A ferromagnet with one antiferromagnetic bond on a graph of seven sites and twelve bonds

For spins ½, Dᵢⱼ = 1/4 − Sᵢ·Sⱼ projects a pair on its singlet. Up to which K is the polarized state, of energy 0, a ground state?
  (a) H = D₁₂ + D₁₃ + D₁₄ + D₂₅ + D₂₆ + D₃₄ + D₃₇ + D₄₅ + D₄₆ + D₅₆ + D₆₇ − K·D₅₇
  (b) H = D₁₂ + D₁₃ + 2D₁₄ + 2D₂₅ + 2D₂₆ + D₃₇ + D₄₅ + D₄₆ + 2D₅₆ + 2D₅₇ + 2D₆₇ − K·D₃₄
  (c) H = D₁₂ + D₁₃ + D₁₄ + D₂₅ + D₂₆ + D₃₄ + D₃₇ + 4D₄₅ + D₅₆ + D₅₇ + D₆₇ − K·D₄₆

Bounds are rounded outwards (lower ones down, upper ones up).

(a) By the octopus inequality of Caputo, Liggett and Richthammer, a star of positive couplings obeys Σᵢ JᵢDₖᵢ ≥ Σ JᵢJⱼDᵢⱼ/ΣJ, summed over the pairs of its ends, just as a star of conductances equals a mesh. Remove sites 1, 3, 2, 4 and 6 in turn:
  D₁₂ + D₁₃ + D₁₄ ≥ (1/3)D₂₃ + (1/3)D₂₄ + (1/3)D₃₄, making (4/3)D₃₄
  (1/3)D₂₃ + (4/3)D₃₄ + D₃₇ ≥ (1/6)D₂₄ + (1/8)D₂₇ + (1/2)D₄₇, making (1/2)D₂₄
  (1/2)D₂₄ + D₂₅ + D₂₆ + (1/8)D₂₇ ≥ (4/21)D₄₅ + (4/21)D₄₆ + (1/42)D₄₇ + (8/21)D₅₆ + (1/21)D₅₇ + (1/21)D₆₇, making (25/21)D₄₅, (25/21)D₄₆, (11/21)D₄₇, (29/21)D₅₆ and (22/21)D₆₇
  (25/21)D₄₅ + (25/21)D₄₆ + (11/21)D₄₇ ≥ (625/1281)D₅₆ + (275/1281)D₅₇ + (275/1281)D₆₇, making (114/61)D₅₆, (16/61)D₅₇ and (77/61)D₆₇
  (114/61)D₅₆ + (77/61)D₆₇ ≥ (8778/11651)D₅₇, making (194/191)D₅₇
So H ≥ (194/191 − K)D₅₇, whatever the number of flipped spins.

One flipped spin with amplitudes cᵢ has 2⟨ψ|Dᵢⱼ|ψ⟩ = (cᵢ − cⱼ)². Take the network's voltages, in reverse order: c₅ = 191, c₇ = 0,
  c₆ = (114c₅ + 77c₇)/191 = 114
  c₄ = (25c₅ + 25c₆ + 11c₇)/61 = 125
  c₂ = (8c₅ + 8c₆ + 4c₄ + c₇)/21 = 140
  c₃ = (4c₄ + 3c₇ + c₂)/8 = 80
  c₁ = (c₂ + c₃ + c₄)/3 = 115
Then 2⟨ψ|H|ψ⟩ = 25² + 35² + 10² + 51² + 26² + 45² + 80² + 66² + 11² + 77² + 114² − 191²K = 37054 − 36481K. The threshold is exactly K = 194/191 ≈ 1.0157.

Subtracting the mean of c leaves this unchanged, and makes the squared norm 104327 − 765²/7 = 145064/7. At K = 2, then, the ground-state energy is at least 194/191 − 2 = −188/191 ≥ −0.9843 and at most (37054 − 72962)/(2·(145064/7)) ≤ −0.8663. Numerically (uncertified) it is −0.905.

(b) Remove sites 1, 7, 2, 5 and 6 in turn:
  D₁₂ + D₁₃ + 2D₁₄ ≥ (1/4)D₂₃ + (1/2)D₂₄ + (1/2)D₃₄
  D₃₇ + 2D₅₇ + 2D₆₇ ≥ (2/5)D₃₅ + (2/5)D₃₆ + (4/5)D₅₆, making (14/5)D₅₆
  (1/4)D₂₃ + (1/2)D₂₄ + 2D₂₅ + 2D₂₆ ≥ (1/38)D₃₄ + (2/19)D₃₅ + (2/19)D₃₆ + (4/19)D₄₅ + (4/19)D₄₆ + (16/19)D₅₆, making (10/19)D₃₄, (48/95)D₃₅, (48/95)D₃₆, (23/19)D₄₅, (23/19)D₄₆ and (346/95)D₅₆
  (48/95)D₃₅ + (23/19)D₄₅ + (346/95)D₅₆ ≥ (1104/9671)D₃₄ + (16608/48355)D₃₆ + (7958/9671)D₄₆, making (326/509)D₃₄, (432/509)D₃₆ and (1035/509)D₄₆
  (432/509)D₃₆ + (1035/509)D₄₆ ≥ (49680/82967)D₃₄, making (202/163)D₃₄
So H ≥ (202/163 − K)D₃₄.

The voltages are c₃ = 163, c₄ = 0,
  c₆ = (115c₄ + 48c₃)/163 = 48
  c₅ = (115c₄ + 346c₆ + 48c₃)/509 = 48
  c₂ = (8c₅ + 8c₆ + c₃ + 2c₄)/19 = 49
  c₇ = (c₃ + 2c₅ + 2c₆)/5 = 71
  c₁ = (c₂ + c₃ + 2c₄)/4 = 53
Then 2⟨ψ|H|ψ⟩ = 4² + 110² + 2·53² + 2·1² + 2·1² + 92² + 48² + 48² + 2·23² + 2·23² − 163²K = 32926 − 26569K. The threshold is exactly K = 202/163 ≈ 1.2393.

The squared norm becomes 41428 − 432²/7 = 103372/7. At K = 2, then, the ground-state energy is at least 202/163 − 2 = −124/163 ≥ −0.7608 and at most (32926 − 53138)/(2·(103372/7)) ≤ −0.6843. Numerically it is −0.703.

(c) Remove sites 1, 3, 2, 5 and 7 in turn:
  D₁₂ + D₁₃ + D₁₄ ≥ (1/3)D₂₃ + (1/3)D₂₄ + (1/3)D₃₄, making (4/3)D₃₄
  (1/3)D₂₃ + (4/3)D₃₄ + D₃₇ ≥ (1/6)D₂₄ + (1/8)D₂₇ + (1/2)D₄₇, making (1/2)D₂₄
  (1/2)D₂₄ + D₂₅ + D₂₆ + (1/8)D₂₇ ≥ (4/21)D₄₅ + (4/21)D₄₆ + (1/42)D₄₇ + (8/21)D₅₆ + (1/21)D₅₇ + (1/21)D₆₇, making (88/21)D₄₅, (11/21)D₄₇, (29/21)D₅₆, (22/21)D₅₇ and (22/21)D₆₇
  (88/21)D₄₅ + (29/21)D₅₆ + (22/21)D₅₇ ≥ (2552/2919)D₄₆ + (1936/2919)D₄₇ + (638/2919)D₆₇, making (148/139)D₄₆, (165/139)D₄₇ and (176/139)D₆₇
  (165/139)D₄₇ + (176/139)D₆₇ ≥ (2640/4309)D₄₆, making (52/31)D₄₆
So H ≥ (52/31 − K)D₄₆.

The voltages are c₄ = 31, c₆ = 0,
  c₇ = (16c₆ + 15c₄)/31 = 15
  c₅ = (88c₄ + 29c₆ + 22c₇)/139 = 22
  c₂ = (8c₅ + 8c₆ + 4c₄ + c₇)/21 = 15
  c₃ = (4c₄ + 3c₇ + c₂)/8 = 23
  c₁ = (c₂ + c₃ + c₄)/3 = 23
Then 2⟨ψ|H|ψ⟩ = 8² + 8² + 7² + 15² + 8² + 8² + 4·9² + 22² + 7² + 15² − 31²K = 1612 − 961K. The threshold is exactly K = 52/31 ≈ 1.6774.

The squared norm becomes 2953 − 129²/7 = 4030/7. At K = 2, then, the ground-state energy is at least 52/31 − 2 = −10/31 ≥ −0.3226 and at most (1612 − 1922)/(2·(4030/7)) = −7/26 ≤ −0.2692. Numerically it is −0.274.